Chiral XY chain in the potential 0.3(1 − cos x) + 0.4(1 − cos 3x)

An infinite classical chain has planar spins at angles xᵢ, and H = Σ [W(xᵢ₊₁ − xᵢ) + V(xᵢ)], with W(d) = 1 − cos(d − a) and V(x) = 0.3(1 − cos x) + 0.4(1 − cos 3x). Bound the least energy per site, E₀, over all configurations and mean twists, for a = 50°, 60°, 90°, 105°, 145° and 160°.

Bounds are rounded outwards (lower ones down, upper ones up) after allowing for numerical error, so even a round value can move by one in the last place. Gaps come from the printed bounds.

Give the link from x to y the energy W(y − x) + (V(x) + V(y))/2 + u(y) − u(x). For any bounded u the last two terms telescope, so the cheapest link bounds E₀ from below. The symmetry (x, y) → (−y, −x) allows an odd u, so take u = Σ bₘ sin mx, with m = 1 to n. A linear program chooses the bₘ, and interval arithmetic on a refined grid, with a bound on the curvature between its points, proves each minimum. By periodicity only |y − x − a| ≤ π matters.

For a = 50°, the trial state, from a search of periodic ones, has every x = 0°. It gives E₀ ≤ 0.35722, while states with mean steps of 51.4° and 60° lie 45% and 53% higher (such comparisons use unrounded energies, and omit rivals with periods over 7 sites, which can lie closer or slightly lower). With u = 0 a cheapest link runs from about −13° to 13°, and changes sin x by 0.45, which a chain cannot do on average. Percentages are relative to the upper bound.

n | bₘ | lower bound | gap
0 | – | 0.183 | 49%
1 | 0.38 | 0.3122 | 13%
2 | 0.51, 0.12 | 0.35713 | 0.025%

For a = 60°, the trial state has every x = 0°. It gives E₀ ≤ 0.50001, while states with mean steps of 51.4° and 60° lie 5.6% and 6.9% higher. With u = 0 a cheapest link runs from about −16° to 16°, and changes sin x by 0.55. A step is skipped if the linear program's unrounded optimum gains under 0.1% on the step before.

n | bₘ | lower bound | gap
0 | – | 0.260 | 48%
1 | 0.26 | 0.380 | 24%
2 | 0.351, 0.118 | 0.4740 | 5.2%
3 | – | gains under 0.1% | –
5 | not listed | 0.49986 | 0.030%

For a = 90°, the trial state takes x = 0°, 117.5°, 242.5° and repeats 360° further on, a mean step of 120°. It gives E₀ ≤ 0.43024, while states with mean steps of 102.9° and 90° lie 4.1% and 7.4% higher. With u = 0 a cheapest link runs from about 6° to 108°, and changes sin x by 0.85.

n | bₘ | lower bound | gap
0 | – | 0.266 | 38%
1 | 0.11 | 0.3562 | 17%
2 | – | gains under 0.1% | –
3 | 0.1134, 0.0239, −0.1378 | 0.42455 | 1.3%
5 | not listed | 0.42956 | 0.16%

For a = 105°, the trial state takes x = 0°, 117.6°, 242.4° and repeats 360° further on, a mean step of 120°. It gives E₀ ≤ 0.33053, while states with mean steps of 102.9° and 90° lie 26% and 46% higher. With u = 0 a cheapest link runs from about 3° to 113°, and changes sin x by 0.87.

n | bₘ | lower bound | gap
0 | – | 0.228 | 31%
1 | 0.098 | 0.3115 | 5.8%
2 | – | gains under 0.1% | –
3 | 0.0704, −0.0148, −0.0860 | 0.33047 | 0.018%

For a = 145°, the trial state takes x = 117.6°, 242.4°, 360° and repeats 360° further on, a mean step of 120°. It gives E₀ ≤ 0.39006, while states with mean steps of 144° and 154.3° lie 24% and 34% higher. With u = 0 a cheapest link runs from about −124° to 7°, and changes sin x by 0.95.

n | bₘ | lower bound | gap
0 | – | 0.282 | 28%
1 | 0.063 | 0.3408 | 13%
2 | 0.0498, −0.0177 | 0.3417 | 12%
3 | 0.0692, −0.0160, 0.1405 | 0.38994 | 0.031%

For a = 160°, the trial state takes x = 0°, 136.1°, 340.3°, 474.7°, 605.3°, 739.7°, 943.9° and repeats 1080° further on, a mean step of 154.3°. It gives E₀ ≤ 0.52408, while states with mean steps of 144° and 120° lie 0.036% and 1.1% higher. With u = 0 a cheapest link runs from about −128° to 11°, and changes sin x by 0.98.

n | bₘ | lower bound | gap
0 | – | 0.361 | 31%
1 | 0.05 | 0.409 | 22%
2 | 0.0369, −0.0226 | 0.410 | 22%
3 | 0.025, −0.054, 0.097 | 0.4900 | 6.5%
5 | not listed | 0.5005 | 4.5%
8 | not listed | 0.52230 | 0.34%

The lower bounds took 6 s.